Several small T2′ blocks in place of one large one

Example 1: selenoformaldehyde with its C–Se bond stretched to 4.50 Å, in 3-21G

Selenoformaldehyde (CH₂Se, SMILES C=[Se]), with its C–Se bond stretched from 1.74 to 4.50 Å. Its nuclei are fixed at these points, in Å:
C 0 0 3.616
Se 0 0 −0.884
H3 0 −0.917 4.188
H4 0 0.917 4.188
We keep 12 electrons in 20 localized RHF/3-21G orbitals, and freeze 30 core electrons. Filled in Hartree–Fock: 1 = sp(C), 2 = σ(C–H3), 3 = σ(C–H4), 4 = s(Se), 5 = px(Se), 6 = py(Se). Empty: 7 = px(C), 8 = σ*(C–H3), 9 = σ*(C–H4), 10 = pz(Se). Outer (empty, and beyond the valence shells): 11–14 = s, px, py, pz on C; 15–18 = s, px, py, pz on Se; 19 = s on H3; 20 = s on H4.

H is the Hamiltonian in these orbitals, defined by its integrals rounded to doubles, and E₀ is its lowest singlet energy, in this finite basis and not the continuum. Energies are in millihartree, measured from the Hartree–Fock energy, rounded to −2427.04975 hartree. Hartree–Fock means the solution that our iterations reach, which need not be the lowest. Bounds are proved, rounding errors included, and other numbers are only computed. The bounds are rounded outwards, and the windows between them come from the printed numbers. A solve can stop short of its optimum, usually by under 0.1 millihartree, so two solves of the same program can differ slightly.

A lower bound L comes from a semidefinite program that writes H − L as a sum of squares, plus terms that vanish at this electron number and spin. The P, Q and G conditions supply the squares O†O in which O is a sum of terms a_p a_q (P), of terms a†_p a†_q (Q), or of terms a†_p a_q and a constant (G). The T2′ condition supplies (C + u)†(C + u) + (C + v)(C + v)†, whose three-body parts cancel. Here C is a sum of cubic terms a†_p a_q a_r, and u and v are sums of single annihilators. We use the doublet part of T2′, in which C has spin ½ and is a sum of terms E_pq a_r, where E_pq = a†_p↑ a_q↑ + a†_p↓ a_q↓. The dual program minimizes the energy over one- and two-electron density matrices that give the vanishing terms a zero mean and no allowed square a negative one. No real state need have these relaxed density matrices. A square's mean is a quadratic form in its coefficients, so each condition says that this form's matrix has no negative eigenvalue. To write it, we normal-order the terms with respect to Hartree–Fock, and count distinct products of spin-orbital operators as orthonormal.

An upper bound comes from a trial state, for which we try two or more choices of orbitals and starting point, suggested by a rough solve with T2′, and keep the most promising. Apart from the bound, we compute the state's second-order perturbation correction, from a random sample of its terms if there are too many to sum.

A selected-CI trial state of about 2 million determinants in localized orbitals gives E₀ ≤ −215.9, and second-order perturbation theory would lower its energy by less than 0.01. P, Q and G give E₀ ≥ −250.1, so the window between the bounds is 34.2 wide.

The whole T2′ matrix has rows for 20³ = 8000 index triples pqr. It gives E₀ ≥ −217.9, a window of 2.0. Diagonalizing a matrix costs the cube of its size, so it can be cheaper to impose positivity on several smaller blocks of it, which may overlap. Each C then holds the triples of one block, with u and v ranging over all orbitals. We count the cost as the sum of the cubes of the blocks' sizes, relative to 8000³. Some blocks are built from these groups of orbitals. A group's change in occupation is the sum of |occupation − Hartree–Fock occupation| over its orbitals.
group | orbitals | change in occupation in the trial state
sp(C) | 1 | 0.948
C–H bonds | 2, 3, 8, 9 | 0.157
filled(Se) | 4–6 | 1.019
px(C) | 7 | 0.990
pz(Se) | 10 | 0.994
outer(heavy atoms) | 11–18 | 0.042
outer(H) | 19, 20 | 0.005

We first compare some ways to form the blocks. For each block we give its number of triples, and its lowest eigenvalue at the relaxed density matrices of P, Q and G. Eigenvalues are in thousandths. A negative eigenvalue is a violation, and any above −0.05 is shown as 0. In a pattern such as o†oe, the letters say whether p, q and r are occupied (o) or empty (e) in Hartree–Fock, with q and r in either order, and ∗ is any orbital.

(a) One block for each group, holding the triples with q or r in that group.
sp(C): 780, −39.8; C–H bonds: 2880, −23.5; filled(Se): 2220, −12.6; px(C): 780, −60.0; pz(Se): 780, −33.8; outer(heavy atoms): 5120, −6.8; outer(H): 1520, −0.6.
The cost is 0.34, and E₀ ≥ −222.6, a window of 6.7.

(b) One block for each group, holding the triples with any index in that group.
sp(C): 1141, −40.5; C–H bonds: 3904, −26.8; filled(Se): 3087, −16.1; px(C): 1141, −60.2; pz(Se): 1141, −34.9; outer(heavy atoms): 6272, −8.3; outer(H): 2168, −2.0.
The cost is 0.68, and E₀ ≥ −220.5, a window of 4.6.

(c) One block for each group, holding the triples with at least two indices in that group.
sp(C): 58, 0; C–H bonds: 832, −12.8; filled(Se): 486, −2.3; px(C): 58, −8.4; pz(Se): 58, 0; outer(heavy atoms): 2816, −2.4; outer(H): 224, −0.2.
The cost is 0.045, and E₀ ≥ −240.0, a window of 24.1.

(d) One block for each group, holding the triples with both q and r in that group.
sp(C): 20, 0; C–H bonds: 320, −9.4; filled(Se): 180, −1.9; px(C): 20, −8.0; pz(Se): 20, 0; outer(heavy atoms): 1280, −0.6; outer(H): 80, 0.
The cost is 0.0042, and E₀ ≥ −245.0, a window of 29.1.

(e) One block for each pattern of occupied and empty orbitals.
o†oo: 216, −2.8; o†oe: 1008, −37.3; o†ee: 1176, −11.1; e†oo: 504, −4.8; e†oe: 2352, −44.6; e†ee: 2744, −8.1.
The cost is 0.071, and E₀ ≥ −245.8, a window of 29.9.

(f) One block for occupied p and one for empty p.
o†∗∗: 2400, −49.1; e†∗∗: 5600, −55.6.
The cost is 0.37, and E₀ ≥ −228.9, a window of 13.0.

Of those with at least four blocks and a cost under 0.2, (c) is the best, so we start from it and merge blocks. Each round tries several pairs, and keeps the merger that gains most. The tables give the merged block's lowest and fifth-lowest eigenvalues, at the relaxed density matrices before the merger. A round's candidates are the mergers that keep the cost under 0.8. If there are more than ten, we find the five lowest eigenvalues for each, and try the seven with the lowest sum and three others at random. We stop once we have 96% of the whole matrix's gain, or when a round has fewer than two candidates.

Round 1, with the blocks B1 = sp(C), B2 = C–H bonds, B3 = filled(Se), B4 = px(C), B5 = pz(Se), B6 = outer(heavy atoms) and B7 = outer(H). We try 10 of the 21 candidates.
merger | triples | lowest eigenvalue | fifth
B1+B2 | 890 | −5.0 | −2.5
B1+B3 | 544 | −22.6 | −0.2
B1+B4 | 116 | −2.4 | −0.2
B1+B5 | 116 | −24.7 | 0
B2+B4 | 890 | −8.5 | −1.7
B3+B4 | 544 | −33.4 | −0.4
B3+B5 | 544 | −10.9 | −0.8
B4+B5 | 116 | −33.3 | 0
B4+B7 | 282 | −0.4 | 0
B6+B7 | 3040 | −0.2 | −0.1
Gains (here and below, from the unrounded bounds), largest first: B2+B4 3.7, B1+B2 1.6, B3+B5 0.44, B3+B4 0.08, B1+B4 0.06, B1+B3 0.05, B6+B7 0.04, B4+B5 0.02, B4+B7 0.01, B1+B5 0.00.
With B2+B4 the cost is 0.045, and E₀ ≥ −236.3, a window of 20.4.

Round 2, with the blocks B1 = sp(C), B2 = C–H bonds + px(C), B3 = filled(Se), B4 = pz(Se), B5 = outer(heavy atoms) and B6 = outer(H). We try 10 of the 15 candidates.
merger | triples | lowest eigenvalue | fifth
B1+B2 | 948 | −3.6 | −2.2
B1+B3 | 544 | −41.0 | −0.2
B1+B4 | 116 | −40.6 | 0
B2+B3 | 1376 | −49.7 | −1.4
B2+B4 | 948 | −47.5 | −0.3
B2+B5 | 3706 | −2.6 | −1.4
B3+B4 | 544 | −13.1 | −0.7
B3+B5 | 3302 | −2.5 | −1.5
B3+B6 | 710 | −0.1 | 0
B5+B6 | 3040 | −0.2 | −0.1
Gains, largest first: B2+B5 3.3, B3+B5 3.0, B1+B2 1.3, B3+B4 0.43, B2+B3 0.33, B2+B4 0.07, B1+B3 0.05, B5+B6 0.04, B3+B6 0.01, B1+B4 0.00.
With B2+B5 the cost is 0.10, and E₀ ≥ −233.0, a window of 17.1.

Round 3, with the blocks B1 = sp(C), B2 = C–H bonds + px(C) + outer(heavy atoms), B3 = filled(Se), B4 = pz(Se) and B5 = outer(H).
merger | triples | lowest eigenvalue | fifth
B1+B2 | 3764 | −3.2 | −1.6
B1+B3 | 544 | −41.3 | −0.1
B1+B4 | 116 | −41.4 | 0
B1+B5 | 282 | 0 | 0
B2+B3 | 4192 | −47.8 | −2.5
B2+B4 | 3764 | −46.9 | −0.4
B2+B5 | 3930 | −0.8 | −0.3
B3+B4 | 544 | −11.0 | −0.5
B3+B5 | 710 | −0.1 | 0
B4+B5 | 282 | 0 | 0
Gains, largest first: B2+B3 3.3, B1+B2 1.7, B2+B5 1.2, B3+B4 0.42, B2+B4 0.17, B1+B3 0.01, B3+B5 0.01, B1+B4 0.00, B1+B5 0.00, B4+B5 0.00.
With B2+B3 the cost is 0.14, and E₀ ≥ −229.7, a window of 13.8.

Round 4, with the blocks B1 = sp(C), B2 = C–H bonds + filled(Se) + px(C) + outer(heavy atoms), B3 = pz(Se) and B4 = outer(H).
merger | triples | lowest eigenvalue | fifth
B1+B2 | 4250 | −2.5 | −1.3
B1+B3 | 116 | 0 | 0
B1+B4 | 282 | 0 | 0
B2+B3 | 4250 | −2.1 | −1.0
B2+B4 | 4416 | −0.8 | −0.3
B3+B4 | 282 | 0 | 0
Gains, largest first: B1+B2 2.0, B2+B3 1.8, B2+B4 1.2, B1+B3 0.00, B1+B4 0.00, B3+B4 0.00.
With B1+B2 the cost is 0.15, and E₀ ≥ −227.7, a window of 11.8.

Round 5, with the blocks B1 = sp(C) + C–H bonds + filled(Se) + px(C) + outer(heavy atoms), B2 = pz(Se) and B3 = outer(H).
merger | triples | lowest eigenvalue | fifth
B1+B2 | 4308 | −0.6 | −0.2
B1+B3 | 4474 | −0.8 | −0.3
B2+B3 | 282 | 0 | 0
Gains, largest first: B1+B3 1.1, B1+B2 0.62, B2+B3 0.00.
With B1+B3 the cost is 0.17, and E₀ ≥ −226.6, a window of 10.7.

Leaving aside the mergers that we didn't keep, the choices that nothing as cheap beats are, in order of cost, (d), round 1, round 2, round 3, round 4, round 5, (a), (b) and the whole matrix, whose cost is 1.

Example 2: selenoformaldehyde with the three bonds at C each 16° out of plane, in 3-21G

The definitions and methods carry over from above, with every symbol now referring to this example.

Selenoformaldehyde (CH₂Se, SMILES C=[Se]), with the three bonds at C each 16° out of plane. Its nuclei are fixed at these points, in Å:
C 1.36 0.265 0
Se −0.351 −0.042 0
H3 1.878 −0.087 −0.882
H4 1.878 −0.087 0.882
We keep 12 electrons in 20 localized RHF/3-21G orbitals, and freeze 30 core electrons. Filled in Hartree–Fock: 1 = σ(C–Se), 2 = π(C–Se), 3 = σ(C–H3), 4 = σ(C–H4), 5 = s(Se), 6 = pz(Se). Empty: 7 = σ*(C–Se), 8 = π*(C–Se), 9 = σ*(C–H3), 10 = σ*(C–H4). Outer (empty, and beyond the valence shells): 11–14 = s, px, py, pz on C; 15–18 = s, px, py, pz on Se; 19 = s on H3; 20 = s on H4.

Energies are in millihartree, measured from the Hartree–Fock energy, rounded to −2427.22199 hartree.

A selected-CI trial state of about 1 million determinants in localized orbitals gives E₀ ≤ −175.5, and second-order perturbation theory would lower its energy by 0.20. P, Q and G give E₀ ≥ −223.0, so the window between the bounds is 47.5 wide.

The whole T2′ matrix has rows for 20³ = 8000 index triples pqr. It gives E₀ ≥ −177.2, a window of 1.7. Some blocks are built from these groups of orbitals.
group | orbitals | change in occupation in the trial state
σ(C–Se) | 1, 7 | 0.069
π(C–Se) | 2, 8 | 0.294
C–H bonds | 3, 4, 9, 10 | 0.108
filled(Se) | 5, 6 | 0.032
outer(heavy atoms) | 11–18 | 0.037
outer(H) | 19, 20 | 0.006

(a) One block for each group, holding the triples with any index in that group.
σ(C–Se): 2168, −14.1; π(C–Se): 2168, −16.3; C–H bonds: 3904, −21.0; filled(Se): 2168, −9.9; outer(heavy atoms): 6272, −8.4; outer(H): 2168, −2.3.
The cost is 0.68, and E₀ ≥ −187.7, a window of 12.2.

(b) One block for each group, holding the triples with p and at least one of q and r in that group.
σ(C–Se): 152, −1.8; π(C–Se): 152, −0.9; C–H bonds: 576, −8.0; filled(Se): 152, 0; outer(heavy atoms): 2048, −1.3; outer(H): 152, 0.
The cost is 0.017, and E₀ ≥ −220.0, a window of 44.5.

(c) One block for each group, holding the triples with both q and r in that group.
σ(C–Se): 80, −0.7; π(C–Se): 80, 0; C–H bonds: 320, −5.4; filled(Se): 80, 0; outer(heavy atoms): 1280, 0; outer(H): 80, 0.
The cost is 0.0042, and E₀ ≥ −221.4, a window of 45.9.

(d) One block for each pattern of occupied and empty orbitals.
o†oo: 216, −3.2; o†oe: 1008, −8.0; o†ee: 1176, −18.0; e†oo: 504, −13.3; e†oe: 2352, −8.3; e†ee: 2744, −2.9.
The cost is 0.071, and E₀ ≥ −202.9, a window of 27.4.

(e) One block for each number of occupied orbitals among q and r.
∗†oo: 720, −14.3; ∗†oe: 3360, −9.4; ∗†ee: 3920, −19.0.
The cost is 0.19, and E₀ ≥ −193.8, a window of 18.3.

(f) One block for occupied p and one for empty p.
o†∗∗: 2400, −25.6; e†∗∗: 5600, −19.2.
The cost is 0.37, and E₀ ≥ −185.7, a window of 10.2.

Of those with at least four blocks and a cost under 0.2, (d) is the best, so we start from it and merge blocks.

Round 1, with the blocks B1 = o†oo, B2 = o†oe, B3 = o†ee, B4 = e†oo, B5 = e†oe and B6 = e†ee. We try 10 of the 15 candidates.
merger | triples | lowest eigenvalue | fifth
B1+B2 | 1224 | −5.4 | −2.5
B1+B3 | 1392 | −6.3 | −2.9
B1+B4 | 720 | −4.9 | −1.1
B2+B3 | 2184 | −10.4 | −5.2
B2+B5 | 3360 | −5.4 | −3.6
B3+B4 | 1680 | −1.2 | −0.1
B3+B5 | 3528 | −5.0 | −2.5
B3+B6 | 3920 | −5.4 | −2.6
B4+B5 | 2856 | −7.0 | −2.4
B5+B6 | 5096 | −3.5 | −1.9
Gains (here and below, from the unrounded bounds), largest first: B4+B5 8.3, B3+B5 6.4, B2+B3 5.0, B2+B5 4.7, B3+B6 3.8, B1+B4 3.2, B5+B6 2.9, B1+B3 2.8, B1+B2 0.87, B3+B4 0.41.
With B4+B5 the cost is 0.091, and E₀ ≥ −194.7, a window of 19.2.

Round 2, with the blocks B1 = o†oo, B2 = o†oe, B3 = o†ee, B4 = e†oo + e†oe and B5 = e†ee.
merger | triples | lowest eigenvalue | fifth
B1+B2 | 1224 | −5.4 | −2.7
B1+B3 | 1392 | −7.1 | −2.5
B1+B4 | 3072 | −5.8 | −3.6
B1+B5 | 2960 | −1.2 | −0.3
B2+B3 | 2184 | −8.0 | −4.8
B2+B4 | 3864 | −5.5 | −3.9
B2+B5 | 3752 | −3.0 | −2.2
B3+B4 | 4032 | −5.2 | −2.6
B3+B5 | 3920 | −2.0 | −0.4
B4+B5 | 5600 | −5.5 | −1.9
Gains, largest first: B1+B4 6.8, B2+B4 6.8, B3+B4 6.0, B2+B3 4.9, B4+B5 4.0, B1+B3 2.4, B2+B5 1.4, B1+B2 0.89, B3+B5 0.87, B1+B5 0.16.
With B1+B4 the cost is 0.10, and E₀ ≥ −187.8, a window of 12.3.

Round 3, with the blocks B1 = o†oo + e†oo + e†oe, B2 = o†oe, B3 = o†ee and B4 = e†ee.
merger | triples | lowest eigenvalue | fifth
B1+B2 | 4080 | −6.5 | −3.1
B1+B3 | 4248 | −8.0 | −2.9
B1+B4 | 5816 | −5.3 | −1.8
B2+B3 | 2184 | −4.9 | −0.8
B2+B4 | 3752 | −2.0 | −1.0
B3+B4 | 3920 | −1.7 | −0.3
Gains, largest first: B1+B3 5.3, B1+B2 5.0, B1+B4 3.3, B2+B3 1.6, B3+B4 0.64, B2+B4 0.62.
With B1+B3 the cost is 0.19, and E₀ ≥ −182.6, a window of 7.1.

Round 4, with the blocks B1 = o†oo + o†ee + e†oo + e†oe, B2 = o†oe and B3 = e†ee.
merger | triples | lowest eigenvalue | fifth
B1+B2 | 5256 | −4.9 | −1.9
B1+B3 | 6992 | −2.7 | −1.0
B2+B3 | 3752 | −0.7 | −0.3
Gains, largest first: B1+B2 3.4, B1+B3 2.4, B2+B3 0.09.
With B1+B2 the cost is 0.32, and E₀ ≥ −179.2, a window of 3.7.

Leaving aside the mergers that we didn't keep, the choices that nothing as cheap beats are, in order of cost, (c), (b), (d), round 1, round 2, round 3, round 4 and the whole matrix, whose cost is 1.

Example 3: dimethylzinc with its C1–Zn–C3 angle at 115°, in the valence orbitals of 6-31G

The definitions and methods carry over from above, with every symbol now referring to this example.

Dimethylzinc (C₂H₆Zn, SMILES C[Zn]C, with its heavy atoms numbered from the left), with its C1–Zn–C3 angle set to 115°. Its nuclei are fixed at these points, in Å:
C1 1.722 0.659 0
Zn 0 −0.439 0
C3 −1.722 0.659 0
H4 2.604 0.024 0
H5 1.791 1.301 −0.874
H6 1.791 1.301 0.874
H7 −2.333 0.45 0.874
H8 −1.52 1.726 0
H9 −2.333 0.45 −0.874
We keep 26 electrons in 23 localized RHF/6-31G valence orbitals, freeze 22 core electrons and leave out everything beyond the span of the intrinsic atomic orbitals (built on a minimal ANO-RCC basis, with the valence p shell on Zn). Filled in Hartree–Fock: 1 = σ(C1–Zn), 2 = σ(C1–H4), 3 = σ(C1–H5), 4 = σ(C1–H6), 5 = dyz(Zn), 6 = d(Zn), 7 = dxz(Zn), 8 = dxy(Zn), 9 = d′(Zn), 10 = σ(Zn–C3), 11 = σ(C3–H7), 12 = σ(C3–H8), 13 = σ(C3–H9). Empty: 14 = σ*(C1–Zn–C3), 15 = σ*′(C1–Zn–C3), 16 = σ*(C1–H4), 17 = σ*(C1–H5), 18 = σ*(C1–H6), 19 = pz(Zn), 20 = py(Zn), 21 = σ*(C3–H7), 22 = σ*(C3–H8), 23 = σ*(C3–H9).

Energies are in millihartree, measured from the Hartree–Fock energy, rounded to −1856.62946 hartree.

A selected-CI trial state of about 1 million determinants in localized orbitals gives E₀ ≤ −165.1, and second-order perturbation theory would lower its energy by 0.20. P, Q and G give E₀ ≥ −220.9, so the window between the bounds is 55.8 wide.

The whole T2′ matrix has rows for 23³ = 12167 index triples pqr. It gives E₀ ≥ −166.6, a window of 1.5. We count the cost as the sum of the cubes of the blocks' sizes, relative to 12167³. Some blocks are built from these groups of orbitals.
group | orbitals | change in occupation in the trial state
σ(C1–Zn) | 1 | 0.045
C1–H bonds | 2–4, 16–18 | 0.137
filled(Zn) | 5–9 | 0.003
σ(Zn–C3) | 10 | 0.045
C3–H bonds | 11–13, 21–23 | 0.137
σ(C1–Zn–C3) | 14, 15 | 0.074
empty(Zn) | 19, 20 | 0.024

(a) One block for each group, holding the triples with q or r in that group.
σ(C1–Zn): 1035, −5.9; C1–H bonds: 5520, −23.0; filled(Zn): 4715, −0.6; σ(Zn–C3): 1035, −5.9; C3–H bonds: 5520, −23.0; σ(C1–Zn–C3): 2024, −7.4; empty(Zn): 2024, −7.0.
The cost is 0.26, and E₀ ≥ −176.0, a window of 10.9.

(b) One block for each group, holding the triples with any index in that group.
σ(C1–Zn): 1519, −13.5; C1–H bonds: 7254, −24.9; filled(Zn): 6335, −1.3; σ(Zn–C3): 1519, −13.5; C3–H bonds: 7254, −24.8; σ(C1–Zn–C3): 2906, −13.1; empty(Zn): 2906, −11.6.
The cost is 0.60, and E₀ ≥ −172.3, a window of 7.2.

(c) One block for each group, holding the triples with both q and r in that group.
σ(C1–Zn): 23, 0; C1–H bonds: 828, −12.5; filled(Zn): 575, 0; σ(Zn–C3): 23, 0; C3–H bonds: 828, −12.5; σ(C1–Zn–C3): 92, 0; empty(Zn): 92, 0.
The cost is 7.4×10⁻⁴, and E₀ ≥ −198.8, a window of 33.7.

(d) One block for each group, holding the triples with one of q and r in that group and the other occupied.
σ(C1–Zn): 575, −2.2; C1–H bonds: 3381, −15.4; filled(Zn): 2415, 0; σ(Zn–C3): 575, −2.2; C3–H bonds: 3381, −15.5; σ(C1–Zn–C3): 1196, −3.9; empty(Zn): 1196, −3.6.
The cost is 0.053, and E₀ ≥ −188.8, a window of 23.7.

(e) One block for each pattern of occupied and empty orbitals.
o†oo: 2197, −4.2; o†oe: 3380, −8.5; o†ee: 1300, −18.8; e†oo: 1690, −21.7; e†oe: 2600, −8.9; e†ee: 1000, −6.7.
The cost is 0.042, and E₀ ≥ −186.6, a window of 21.5.

(f) One block for occupied p and one for empty p.
o†∗∗: 6877, −29.4; e†∗∗: 5290, −29.6.
The cost is 0.26, and E₀ ≥ −173.9, a window of 8.8.

Of those with at least four blocks and a cost under 0.2, (e) is the best, so we start from it and merge blocks.

Round 1, with the blocks B1 = o†oo, B2 = o†oe, B3 = o†ee, B4 = e†oo, B5 = e†oe and B6 = e†ee. We try 10 of the 15 candidates.
merger | triples | lowest eigenvalue | fifth
B1+B2 | 5577 | −4.1 | −3.1
B1+B3 | 3497 | −8.3 | −4.1
B1+B4 | 3887 | −4.8 | −2.7
B2+B3 | 4680 | −8.6 | −5.6
B2+B4 | 5070 | −4.7 | −3.6
B2+B5 | 5980 | −5.2 | −4.3
B3+B4 | 2990 | −0.5 | −0.1
B3+B5 | 3900 | −6.4 | −4.9
B4+B5 | 4290 | −6.7 | −5.0
B4+B6 | 2690 | −5.4 | −4.3
Gains (here and below, from the unrounded bounds), largest first: B2+B4 6.7, B2+B5 6.0, B3+B5 5.7, B4+B5 5.4, B2+B3 4.3, B4+B6 4.1, B1+B4 3.4, B1+B3 2.5, B1+B2 1.2, B3+B4 0.36.
With B2+B4 the cost is 0.090, and E₀ ≥ −180.0, a window of 14.9.

Round 2, with the blocks B1 = o†oo, B2 = o†oe + e†oo, B3 = o†ee, B4 = e†oe and B5 = e†ee.
merger | triples | lowest eigenvalue | fifth
B1+B2 | 7267 | −3.3 | −1.7
B1+B3 | 3497 | −4.0 | −1.5
B1+B4 | 4797 | −2.2 | −1.5
B1+B5 | 3197 | −1.0 | −0.1
B2+B3 | 6370 | −6.9 | −3.4
B2+B4 | 7670 | −5.7 | −3.7
B2+B5 | 6070 | −4.8 | −2.1
B3+B4 | 3900 | −2.9 | −0.9
B3+B5 | 2300 | −4.8 | −1.7
B4+B5 | 3600 | −2.8 | −1.4
Gains, largest first: B2+B4 6.1, B2+B3 3.4, B1+B2 2.3, B2+B5 2.3, B3+B4 2.2, B3+B5 2.2, B1+B3 1.4, B1+B4 0.88, B4+B5 0.84, B1+B5 0.00.
With B2+B4 the cost is 0.26, and E₀ ≥ −173.8, a window of 8.7.

Round 3, with the blocks B1 = o†oo, B2 = o†oe + e†oo + e†oe, B3 = o†ee and B4 = e†ee.
merger | triples | lowest eigenvalue | fifth
B1+B2 | 9867 | −1.7 | −1.1
B1+B3 | 3497 | −1.7 | −0.6
B1+B4 | 3197 | 0 | 0
B2+B3 | 8970 | −3.0 | −1.1
B2+B4 | 8670 | −3.3 | −1.5
B3+B4 | 2300 | −1.1 | −0.1
Gains, largest first: B1+B2 3.9, B2+B3 3.3, B2+B4 2.2, B1+B3 0.33, B3+B4 0.28, B1+B4 0.00.
With B1+B2 the cost is 0.54, and E₀ ≥ −169.9, a window of 4.8.

Round 4, with the blocks B1 = o†oo + o†oe + e†oo + e†oe, B2 = o†ee and B3 = e†ee.
merger | triples | lowest eigenvalue | fifth
B1+B2 | 11167 | −2.9 | −0.7
B1+B3 | 10867 | −1.8 | −0.8
B2+B3 | 2300 | −0.8 | −0.1
Gains, largest first: B1+B2 2.6, B1+B3 1.1, B2+B3 0.30.
With B1+B2 the cost is 0.77, and E₀ ≥ −167.4, a window of 2.3.

Leaving aside the mergers that we didn't keep, the choices that nothing as cheap beats are, in order of cost, (c), (e), round 1, round 2, round 3, round 4 and the whole matrix, whose cost is 1.

Example 4: phosphine with its P–H2, P–H3 and P–H4 bonds stretched to 1.65 Å, in 6-31G*

The definitions and methods carry over from above, with every symbol now referring to this example.

Phosphine (H₃P, SMILES P), with its P–H2, P–H3 and P–H4 bonds stretched from 1.39 to 1.65 Å. Its nuclei are fixed at these points, in Å:
P 0 0.152 0
H2 −0.687 −0.762 −1.19
H3 −0.687 −0.762 1.19
H4 1.374 −0.762 0
We keep 8 electrons in 19 localized RHF/6-31G* orbitals, and freeze 10 core electrons. Filled in Hartree–Fock: 1 = sp(P), 2 = σ(P–H2), 3 = σ(P–H3), 4 = σ(P–H4). Empty: 5 = σ*(P–H2), 6 = σ*(P–H3), 7 = σ*(P–H4). Outer (empty, and beyond the valence shells): 8–16 = s, px, py, pz, dxy, dyz, dz², dxz, dx²−y² on P; 17 = s on H2; 18 = s on H3; 19 = s on H4.

Energies are in millihartree, measured from the Hartree–Fock energy, rounded to −342.39039 hartree.

A selected-CI trial state of about 1.1 million determinants in localized orbitals gives E₀ ≤ −149.3, and second-order perturbation theory would lower its energy by 0.04. P, Q and G give E₀ ≥ −183.0, so the window between the bounds is 33.7 wide.

The whole T2′ matrix has rows for 19³ = 6859 index triples pqr. It gives E₀ ≥ −150.5, a window of 1.2. We count the cost as the sum of the cubes of the blocks' sizes, relative to 6859³. Some blocks are built from these groups of orbitals.
group | orbitals | change in occupation in the trial state
sp(P) | 1 | 0.058
P–H bonds | 2–7 | 0.354
outer s(P) | 8 | 0.004
outer p(P) | 9–11 | 0.016
outer d(P) | 12–16 | 0.037
outer(H) | 17–19 | 0.007

(a) One block for each group, holding the triples with p in that group.
sp(P): 361, −0.3; P–H bonds: 2166, −17.9; outer s(P): 361, 0; outer p(P): 1083, 0; outer d(P): 1805, −1.6; outer(H): 1083, 0.
The cost is 0.058, and E₀ ≥ −170.5, a window of 21.2.

(b) One block for each group, holding the triples with any index in that group.
sp(P): 1027, −13.2; P–H bonds: 4662, −23.5; outer s(P): 1027, −0.4; outer p(P): 2763, −1.1; outer d(P): 4115, −6.1; outer(H): 2763, −1.6.
The cost is 0.67, and E₀ ≥ −154.3, a window of 5.0.

(c) One block for each group, holding the triples with p and at least one of q and r in that group.
sp(P): 37, 0; P–H bonds: 1152, −12.5; outer s(P): 37, 0; outer p(P): 315, 0; outer d(P): 825, −0.9; outer(H): 315, 0.
The cost is 0.0067, and E₀ ≥ −177.3, a window of 28.0.

(d) One block for each group, holding the triples with both q and r in that group.
sp(P): 19, 0; P–H bonds: 684, −8.7; outer s(P): 19, 0; outer p(P): 171, 0; outer d(P): 475, 0; outer(H): 171, 0.
The cost is 0.0014, and E₀ ≥ −178.5, a window of 29.2.

(e) One block for each group, holding the triples with one of q and r in that group and the other occupied.
sp(P): 133, −0.3; P–H bonds: 741, −10.9; outer s(P): 152, 0; outer p(P): 456, 0; outer d(P): 760, −1.1; outer(H): 456, 0.
The cost is 0.0032, and E₀ ≥ −171.4, a window of 22.1.

(f) One block for each number of occupied orbitals among q and r.
∗†oo: 304, −8.5; ∗†oe: 2280, −7.1; ∗†ee: 4275, −17.2.
The cost is 0.28, and E₀ ≥ −163.4, a window of 14.1.

Of those with at least four blocks and a cost under 0.2, (a) is the best, so we start from it and merge blocks.

Round 1, with the blocks B1 = sp(P), B2 = P–H bonds, B3 = outer s(P), B4 = outer p(P), B5 = outer d(P) and B6 = outer(H). We try 10 of the 15 candidates.
merger | triples | lowest eigenvalue | fifth
B1+B2 | 2527 | −11.8 | −1.7
B1+B3 | 722 | 0 | 0
B1+B4 | 1444 | −0.6 | 0
B1+B5 | 2166 | −2.0 | −0.5
B2+B3 | 2527 | −0.8 | −0.4
B2+B4 | 3249 | −1.8 | −0.9
B2+B5 | 3971 | −3.3 | −2.6
B2+B6 | 3249 | −0.9 | −0.5
B4+B5 | 2888 | −0.6 | −0.2
B5+B6 | 2888 | −0.4 | −0.2
Gains (here and below, from the unrounded bounds), largest first: B2+B5 10.1, B1+B2 9.0, B2+B4 2.7, B2+B6 1.3, B1+B5 0.99, B2+B3 0.94, B4+B5 0.39, B5+B6 0.28, B1+B3 0.00, B1+B4 0.00.
With B2+B5 the cost is 0.20, and E₀ ≥ −160.4, a window of 11.1.

Round 2, with the blocks B1 = sp(P), B2 = P–H bonds + outer d(P), B3 = outer s(P), B4 = outer p(P) and B5 = outer(H).
merger | triples | lowest eigenvalue | fifth
B1+B2 | 4332 | −5.5 | −0.7
B1+B3 | 722 | 0 | 0
B1+B4 | 1444 | 0 | 0
B1+B5 | 1444 | 0 | 0
B2+B3 | 4332 | −0.5 | −0.3
B2+B4 | 5054 | −1.1 | −0.8
B2+B5 | 5054 | −0.6 | −0.4
B3+B4 | 1444 | 0 | 0
B3+B5 | 1444 | 0 | 0
B4+B5 | 2166 | 0 | 0
Gains, largest first: B1+B2 5.1, B2+B4 4.6, B2+B5 1.5, B2+B3 0.95, B1+B3 0.00, B1+B4 0.00, B1+B5 0.00, B3+B4 0.00, B3+B5 0.00, B4+B5 0.00.
With B1+B2 the cost is 0.26, and E₀ ≥ −155.4, a window of 6.1.

Round 3, with the blocks B1 = sp(P) + P–H bonds + outer d(P), B2 = outer s(P), B3 = outer p(P) and B4 = outer(H).
merger | triples | lowest eigenvalue | fifth
B1+B2 | 4693 | −0.4 | −0.2
B1+B3 | 5415 | −0.6 | −0.5
B1+B4 | 5415 | −0.4 | −0.3
B2+B3 | 1444 | 0 | 0
B2+B4 | 1444 | 0 | 0
B3+B4 | 2166 | 0 | 0
Gains, largest first: B1+B3 3.0, B1+B4 1.1, B1+B2 0.65, B2+B3 0.00, B2+B4 0.00, B3+B4 0.00.
With B1+B3 the cost is 0.50, and E₀ ≥ −152.3, a window of 3.0.

Round 4, with the blocks B1 = sp(P) + P–H bonds + outer p(P) + outer d(P), B2 = outer s(P) and B3 = outer(H).
merger | triples | lowest eigenvalue | fifth
B1+B2 | 5776 | −0.3 | −0.2
B2+B3 | 1444 | 0 | 0
Gains, largest first: B1+B2 0.76, B2+B3 0.00.
With B1+B2 the cost is 0.60, and E₀ ≥ −151.6, a window of 2.3.

Leaving aside the mergers that we didn't keep, the choices that nothing as cheap beats are, in order of cost, (d), (e), (a), round 1, round 2, round 3, round 4 and the whole matrix, whose cost is 1.